From DQ towards DQG, one inequality at a time: quartet MgGa, (3e, 6o)

The bond length is set to 2.48 Å. H is the Coulomb Hamiltonian of 3 electrons in the 6 natural orbitals of a ⁴A₂ CASSCF/def2-TZVP solution, with 20 inner orbitals (11 a₁, 1 a₂, 4 b₁, 4 b₂) kept full. This finite model is defined by its integrals in double precision, and its lower bounds say nothing about the continuum.

Orbitals (C2v labels; main atomic weights):
1 (b₁), 2 (b₂): π; Ga 4p 74%, Mg 3p 25%
3 (a₁): mixed σ; Mg 3s 66%, Ga 4p 19%
4 (a₁): σ; Ga 4p 59%, Mg 3p 24%
5 (b₁), 6 (b₂): π*; Mg 3p 74%, Ga 4p 26%

The determinant Φ with occupations |111000⟩ and unpaired spins up lies at −2122.7855 hartree. E is H's lowest quartet eigenvalue, in millihartree (mEh) from there, and −E will be called the correlation energy. Starting from the DQ lower bound, how much does each short violated inequality of type G buy?

Energy bounds are rounded outwards (lower ones down, upper ones up). The gaps and percentages that follow come from the printed numbers.

⟨H⟩ is linear in the one- and two-electron density matrices (the moments), so its minimum under conditions that every state obeys is a lower bound, here certified in interval arithmetic. The minimizing moments are called the optimum. With annihilators a, occupations n = a†a and their total N, ⟨B†B⟩ ≥ 0 for any linear combination B of monomials aa (D), a†a† (Q) or a†a (G). With S_z = S = 3/2, the sum rules are ⟨X(N↑ − 3)⟩ = ⟨XN↓⟩ = ⟨XS₊⟩ = 0 for X = 1 or a†a.

Full CI (8 ⁴A₂ functions) gives a state Ψ with the leading weights |111000⟩ 0.9630, |010110⟩ 0.0126, |100101⟩ 0.0126, |001011⟩ 0.0117 and occupations 0.976, 0.976, 0.975, 0.025, 0.024, 0.024. Ψ proves E ≤ −13.190 and is numerically exact, so a lower bound's gap to that is its own slack. DQ gives E ≥ −31.40, a gap of 138% of the correlation energy, and DQG gives E ≥ −13.628 (3.3%, in 0.06 s). Each step below finds a few monomials that expose a violation in the last optimum, imposes the condition on all their combinations (a small block of its matrix), and minimizes again. Progress is given as a share of the way from DQ to DQG. Moments are uncertified, and those of the DQ optimum include the occupations 0.931, 0.931, 0.930, 0.070, 0.069, 0.069.

Step 1. The optimum violates G on orbitals 1, 2 [π], 3 [mixed σ], 4 [σ] and 5, 6 [π*]. Take B₁ = a†₆↑a₂↑, B₂ = a†₃↑a₄↑ and B₃ = a†₁↑a₅↑.
rounded mean of | Ψ | DQ
B₁†B₁ = n₂↑(1−n₆↑) = n₂↑ − n₂↑n₆↑ | 0.976 | 0.931
B₂†B₂ = (1−n₃↑)n₄↑ = n₄↑ − n₃↑n₄↑ | 0.025 | 0.070
B₃†B₃ = (1−n₁↑)n₅↑ = n₅↑ − n₁↑n₅↑ | 0.024 | 0.069
B₁†B₂ = a†₂↑a₆↑a†₃↑a₄↑ = −a†₂↑a†₃↑a₆↑a₄↑ | 0.110 | 0.253
B₁†B₃ = a†₂↑a₆↑a†₁↑a₅↑ = a†₁↑a†₂↑a₆↑a₅↑ | 0.106 | 0.251
B₂†B₃ = a†₄↑a₃↑a†₁↑a₅↑ = −a†₁↑a†₄↑a₅↑a₃↑ | 0.012 | −0.001
For B = B₁ − 2B₂ − 2B₃, the last column gives ⟨B†B⟩ = 0.931 + 4×0.070 + 4×0.069 − 4×0.253 − 4×0.251 − 8×0.001 = −0.537, against 0.404 in Ψ. Then E ≥ −26.80, up by 4.60, and 26% of the way.

Step 2. The optimum violates G on orbitals 4 [σ] and 5 [π*]. For B = a†₄↑a₅↑, B†B = (1−n₄↑)n₅↑ = n₅↑ − n₄↑n₅↑ has the mean 0.012 in Ψ, but −0.032 in that optimum. Then E ≥ −26.06, up by 0.74, and 30% of the way.

Step 3. The optimum violates G on orbitals 1, 2 [π], 3 [mixed σ], 4 [σ] and 5, 6 [π*]. Take B₁ = a†₄↑a₃↑, B₂ = a†₁↑a₅↑ and B₃ = a†₂↑a₆↑.
rounded mean of | Ψ | after step 2
B₁†B₁ = n₃↑(1−n₄↑) = n₃↑ − n₃↑n₄↑ | 0.975 | 0.928
B₂†B₂ = (1−n₁↑)n₅↑ = n₅↑ − n₁↑n₅↑ | 0.024 | 0.072
B₃†B₃ = (1−n₂↑)n₆↑ = n₆↑ − n₂↑n₆↑ | 0.024 | 0.045
B₁†B₂ = a†₃↑a₄↑a†₁↑a₅↑ = −a†₁↑a†₃↑a₅↑a₄↑ | −0.110 | −0.259
B₁†B₃ = a†₃↑a₄↑a†₂↑a₆↑ = −a†₂↑a†₃↑a₆↑a₄↑ | 0.110 | 0.189
B₂†B₃ = a†₅↑a₁↑a†₂↑a₆↑ = −a†₂↑a†₅↑a₆↑a₁↑ | −0.013 | 0.018
For B = B₁ + 2B₂ − 2B₃, the last column gives ⟨B†B⟩ = 0.928 + 4×0.072 + 4×0.045 − 4×0.259 − 4×0.189 − 8×0.018 = −0.540, against 0.391 in Ψ. Then E ≥ −23.69, up by 2.37, and 43% of the way.

Step 4. The optimum violates G on orbitals 1, 2 [π], 3 [mixed σ], 4 [σ] and 5, 6 [π*]. Take B₁ = a†₅↑a₁↑, B₂ = a†₃↑a₄↑ and B₃ = a†₂↑a₆↑.
rounded mean of | Ψ | after step 3
B₁†B₁ = n₁↑(1−n₅↑) = n₁↑ − n₁↑n₅↑ | 0.976 | 0.923
B₂†B₂ = (1−n₃↑)n₄↑ = n₄↑ − n₃↑n₄↑ | 0.025 | 0.052
B₃†B₃ = (1−n₂↑)n₆↑ = n₆↑ − n₂↑n₆↑ | 0.024 | 0.049
B₁†B₂ = a†₁↑a₅↑a†₃↑a₄↑ = −a†₁↑a†₃↑a₅↑a₄↑ | −0.110 | −0.231
B₁†B₃ = a†₁↑a₅↑a†₂↑a₆↑ = a†₁↑a†₂↑a₆↑a₅↑ | 0.106 | 0.219
B₂†B₃ = a†₄↑a₃↑a†₂↑a₆↑ = −a†₂↑a†₄↑a₆↑a₃↑ | −0.012 | 0.029
For B = B₁ + 2B₂ − 2B₃, the last column gives ⟨B†B⟩ = 0.923 + 4×0.052 + 4×0.049 − 4×0.231 − 4×0.219 − 8×0.029 = −0.705, against 0.404 in Ψ. Then E ≥ −19.24, up by 4.45, and 68% of the way.

Step 5. The optimum violates G on orbitals 1, 2 [π], 3 [mixed σ], 4 [σ] and 5, 6 [π*]. Take B₁ = a†₅↑a₁↑, B₂ = a†₆↑a₂↑ and B₃ = a†₃↑a₄↑.
rounded mean of | Ψ | after step 4
B₁†B₁ = n₁↑(1−n₅↑) = n₁↑ − n₁↑n₅↑ | 0.976 | 0.958
B₂†B₂ = n₂↑(1−n₆↑) = n₂↑ − n₂↑n₆↑ | 0.976 | 0.958
B₃†B₃ = (1−n₃↑)n₄↑ = n₄↑ − n₃↑n₄↑ | 0.025 | 0.041
B₁†B₂ = a†₁↑a₅↑a†₆↑a₂↑ = −a†₁↑a†₆↑a₅↑a₂↑ | −0.013 | −0.015
B₁†B₃ = a†₁↑a₅↑a†₃↑a₄↑ = −a†₁↑a†₃↑a₅↑a₄↑ | −0.110 | −0.165
B₂†B₃ = a†₂↑a₆↑a†₃↑a₄↑ = −a†₂↑a†₃↑a₆↑a₄↑ | 0.110 | 0.165
For B = B₁ − B₂ + 5B₃, the last column gives ⟨B†B⟩ = 0.958 + 0.958 + 25×0.041 + 2×0.015 − 10×0.165 − 10×0.165 = −0.329, against 0.403 in Ψ. Then E ≥ −18.48, up by 0.76, and 73% of the way.

Step 6. The optimum violates G on orbitals 1, 2 [π], 3 [mixed σ], 4 [σ] and 5, 6 [π*]. Take B₁ = a†₆↑a₂↑, B₂ = a†₄↑a₃↑ and B₃ = a†₁↑a₅↑.
rounded mean of | Ψ | after step 5
B₁†B₁ = n₂↑(1−n₆↑) = n₂↑ − n₂↑n₆↑ | 0.976 | 0.961
B₂†B₂ = n₃↑(1−n₄↑) = n₃↑ − n₃↑n₄↑ | 0.975 | 0.950
B₃†B₃ = (1−n₁↑)n₅↑ = n₅↑ − n₁↑n₅↑ | 0.024 | 0.039
B₁†B₂ = a†₂↑a₆↑a†₄↑a₃↑ = −a†₂↑a†₄↑a₆↑a₃↑ | −0.012 | −0.007
B₁†B₃ = a†₂↑a₆↑a†₁↑a₅↑ = a†₁↑a†₂↑a₆↑a₅↑ | 0.106 | 0.155
B₂†B₃ = a†₃↑a₄↑a†₁↑a₅↑ = −a†₁↑a†₃↑a₅↑a₄↑ | −0.110 | −0.157
For B = B₁ − B₂ − 5B₃, the last column gives ⟨B†B⟩ = 0.961 + 0.950 + 25×0.039 + 2×0.007 − 10×0.155 − 10×0.157 = −0.220, against 0.415 in Ψ. Then E ≥ −18.15, up by 0.33, and 75% of the way.

Step 7. The optimum violates G on orbitals 1, 2 [π], 3 [mixed σ], 4 [σ] and 5, 6 [π*]. Take B₁ = a†₅↑a₁↑, B₂ = a†₄↑a₃↑ and B₃ = a†₂↑a₆↑.
rounded mean of | Ψ | after step 6
B₁†B₁ = n₁↑(1−n₅↑) = n₁↑ − n₁↑n₅↑ | 0.976 | 0.954
B₂†B₂ = n₃↑(1−n₄↑) = n₃↑ − n₃↑n₄↑ | 0.975 | 0.948
B₃†B₃ = (1−n₂↑)n₆↑ = n₆↑ − n₂↑n₆↑ | 0.024 | 0.036
B₁†B₂ = a†₁↑a₅↑a†₄↑a₃↑ = −a†₁↑a†₄↑a₅↑a₃↑ | 0.012 | −0.002
B₁†B₃ = a†₁↑a₅↑a†₂↑a₆↑ = a†₁↑a†₂↑a₆↑a₅↑ | 0.106 | 0.138
B₂†B₃ = a†₃↑a₄↑a†₂↑a₆↑ = −a†₂↑a†₃↑a₆↑a₄↑ | 0.110 | 0.162
For B = B₁ + B₂ − 5B₃, the last column gives ⟨B†B⟩ = 0.954 + 0.948 + 25×0.036 − 2×0.002 − 10×0.138 − 10×0.162 = −0.202, against 0.415 in Ψ. Then E ≥ −17.85, up by 0.30, and 76% of the way.

Step 8. The optimum violates G on orbitals 2 [π], 4 [σ] and 5, 6 [π*]. Take B₁ = n₄↑, B₂ = a†₂↑a₆↑ and B₃ = n₅↑.
rounded mean of | Ψ | after step 7
B₁†B₁ = n₄↑ | 0.025 | 0.054
B₂†B₂ = (1−n₂↑)n₆↑ = n₆↑ − n₂↑n₆↑ | 0.024 | 0.043
B₃†B₃ = n₅↑ | 0.024 | 0.043
B₁†B₂ = n₄↑a†₂↑a₆↑ | −0.001 | 0.022
B₁†B₃ = n₄↑n₅↑ | 0.013 | 0.039
B₂†B₃ = n₅↑a†₆↑a₂↑ | −0.001 | −0.018
For B = B₁ − B₂ − B₃, the last column gives ⟨B†B⟩ = 0.054 + 0.043 + 0.043 − 2×0.022 − 2×0.039 − 2×0.018 = −0.018, against 0.047 in Ψ. Then E ≥ −17.81, up by 0.04, and 76% of the way.

Step 9. The optimum violates G on orbitals 1 [π], 4 [σ] and 5, 6 [π*]. Take B₁ = n₄↑, B₂ = n₆↑ and B₃ = a†₁↑a₅↑.
rounded mean of | Ψ | after step 8
B₁†B₁ = n₄↑ | 0.025 | 0.053
B₂†B₂ = n₆↑ | 0.024 | 0.044
B₃†B₃ = (1−n₁↑)n₅↑ = n₅↑ − n₁↑n₅↑ | 0.024 | 0.042
B₁†B₂ = n₄↑n₆↑ | 0.013 | 0.040
B₁†B₃ = n₄↑a†₁↑a₅↑ | 0.001 | −0.021
B₂†B₃ = n₆↑a†₁↑a₅↑ | 0.001 | 0.020
For B = B₁ − B₂ + B₃, the last column gives ⟨B†B⟩ = 0.053 + 0.044 + 0.042 − 2×0.040 − 2×0.021 − 2×0.020 = −0.023, against 0.047 in Ψ. Then E ≥ −17.76, up by 0.05, and 77% of the way.

Step 10. The optimum violates G on orbitals 1, 2 [π], 3 [mixed σ] and 5 [π*]. Take B₁ = n₂↑, B₂ = n₃↑ and B₃ = a†₁↑a₅↑.
rounded mean of | Ψ | after step 9
B₁†B₁ = n₂↑ | 0.97563 | 0.95713
B₂†B₂ = n₃↑ | 0.97471 | 0.94885
B₃†B₃ = (1−n₁↑)n₅↑ = n₅↑ − n₁↑n₅↑ | 0.02437 | 0.04287
B₁†B₂ = n₂↑n₃↑ | 0.96300 | 0.94151
B₁†B₃ = n₂↑a†₁↑a₅↑ | −0.00068 | −0.05064
B₂†B₃ = n₃↑a†₁↑a₅↑ | −0.00068 | −0.01821
For B = 3B₁ − 3B₂ + 2B₃, the last column gives ⟨B†B⟩ = 9×0.95713 + 9×0.94885 + 4×0.04287 − 18×0.94151 − 12×0.05064 + 12×0.01821 = −0.01104, against 0.31654 in Ψ. Then E ≥ −17.76, with no visible gain.

Some later steps, taken in the same way:
step | type | the block's lowest eigenvalue | E ≥ | of the way | gap over −E
11 | G | −0.00094 | −17.76 | 77% | 35%

At step 10, withdrawing the block of step 1, 2, 3, 4, 5, 6, 7, 8, 9 or 10 would cost 2.21, under 0.01, 2.07, 2.21, 0.79, 0.37, 0.37, 0.04, 0.01 or under 0.01 mEh. After step 11 the search finds nothing more to add. After step 11, the whole matrix still has an eigenvalue of −0.057 in G.